Is there a gap in a qubit chain with the move 0111 ↔ 1110?

Each site of an infinite chain has the states |0⟩, |1⟩, and H = Σhᵢ, where hᵢ acts on 4 consecutive sites as P₁ + P₂, with orthogonal projectors on
P₁: 3|0111⟩ − 2|1110⟩
P₂: the span of |0000⟩, |0011⟩, |1000⟩
Bound Δ, the infimum of the positive spectrum over all finite defects and domain walls between zero-energy states.

All bounds are rounded outwards (lower ones down, upper ones up).

The moves conserve the count N(1). Up to period 3, the repeating patterns on which no term acts are 1, 01, 001 and 011.

Upper bounds. H maps a finite defect in such patterns only to other shapes and positions of it, and any positive level among these is at least Δ (z is the Bloch phase per step, tried at ±1). A search of hundreds of defects for low levels gave these examples:
- …111 0 111… only hops, in steps of 3. On it 13H = 13 − 6z − 6z⁻¹. At z = 1 this is 1/13.
- …111 010 0101… reaches more than 1000 shapes. Keeping 3, 10, 40, 200, 1000 of them, always adding the narrowest neighbour (widths up to 6, 10, 15, 21, 26), and minimizing ⟨H²⟩/⟨H⟩, which ignores zero modes, gives Δ ≤ 0.433, 0.223, 0.0749, 0.0355, 0.0274.

On 5 sites, h₁+h₂ splits the strings on which it acts into connected classes:
00000 (and 1 more with this spectrum): 2
00001 (and 6 more with this spectrum): 1
00111 01110 11100: [[22,−6,0], [−6,13,−6], [0,−6,4]]/13, characteristic polynomial (x − 1)(169x² − 338x + 16), eigenvalues (13 − 3√17)/13, 1, (13 + 3√17)/13
01111 11101 (and 1 more with this spectrum): [[9,−6], [−6,4]]/13, eigenvalues 0, 1

On 7 sites, h₁+h₂+h₃+h₄ has these lowest classes:
0001111 0011101 0111001 1110001: [[22,−6,0,0], [−6,26,−6,0], [0,−6,13,−6], [0,0,−6,17]]/13, characteristic polynomial 2197x⁴ − 13182x³ + 27625x² − 23556x + 6592, eigenvalues 0.550, 1.35, 1.65, 2.45
0010111 0011110 0111010 1110010: [[9,−6,0,0], [−6,26,−6,0], [0,−6,13,−6], [0,0,−6,4]]/13, characteristic polynomial 2197x⁴ − 8788x³ + 10049x² − 3458x + 144, eigenvalues 0.0481, 0.531, 1.11, 2.31
0011111 0111011 1110011: [[22,−6,0], [−6,13,−6], [0,−6,17]]/13, eigenvalues 7/13, 19/13, 2
0100111 0101110 0111100 1110100: [[22,−6,0,0], [−6,13,−6,0], [0,−6,13,−6], [0,0,−6,4]]/13, characteristic polynomial 2197x⁴ − 8788x³ + 10725x² − 3874x + 64, eigenvalues 0.0173, 0.609, 1.39, 1.98
0101111 0111101 1110101 (and 3 more with this spectrum): [[9,−6,0], [−6,13,−6], [0,−6,4]]/13, eigenvalues 0, 7/13, 19/13
1001111 1011101 1111001 (and 1 more with this spectrum): [[22,−6,0], [−6,13,−6], [0,−6,4]]/13, characteristic polynomial (x − 1)(169x² − 338x + 16), eigenvalues (13 − 3√17)/13, 1, (13 + 3√17)/13

Lower bounds. Let εₘ be the least nonzero level of m consecutive terms with open ends. Terms more than 3 apart commute, so their products are ≥ 0, and ‖h‖ ≤ 1. Squaring the block and adding its translates, as Knabe did, then gives Δ ≥ (mεₘ − 3²)/(m − 3), which no length below makes positive. A semidefinite program also looks for a γ for which H² − γH splits into positive m-term pieces and positive distant products, so Δ ≥ γ.
m | largest matrix | εₘ ≥ | in the class of | unknowns in the program | γ | seconds
4 | 5 | 0.0173 | 0100111 | 49 | fails (≈ −0.12) | 0.06
5 | 6 | 0.0173 | 01001111 | 133 | fails (≈ −0.034) | 0.1
6 | 10 | 0.00686 | 010100111 | 343 | fails (≈ −0.034) | 0.2
7 | 15 | 0.00686 | 0101001111 | 858 | none | 0.7
8 | 21 | 0.00286 | 01010100111 | 2126 | none | 3
9 | 28 | 0.00286 | 010101001111 | 5238 | none | 26

So Δ ≤ 0.0274, and none of these lower bounds is positive.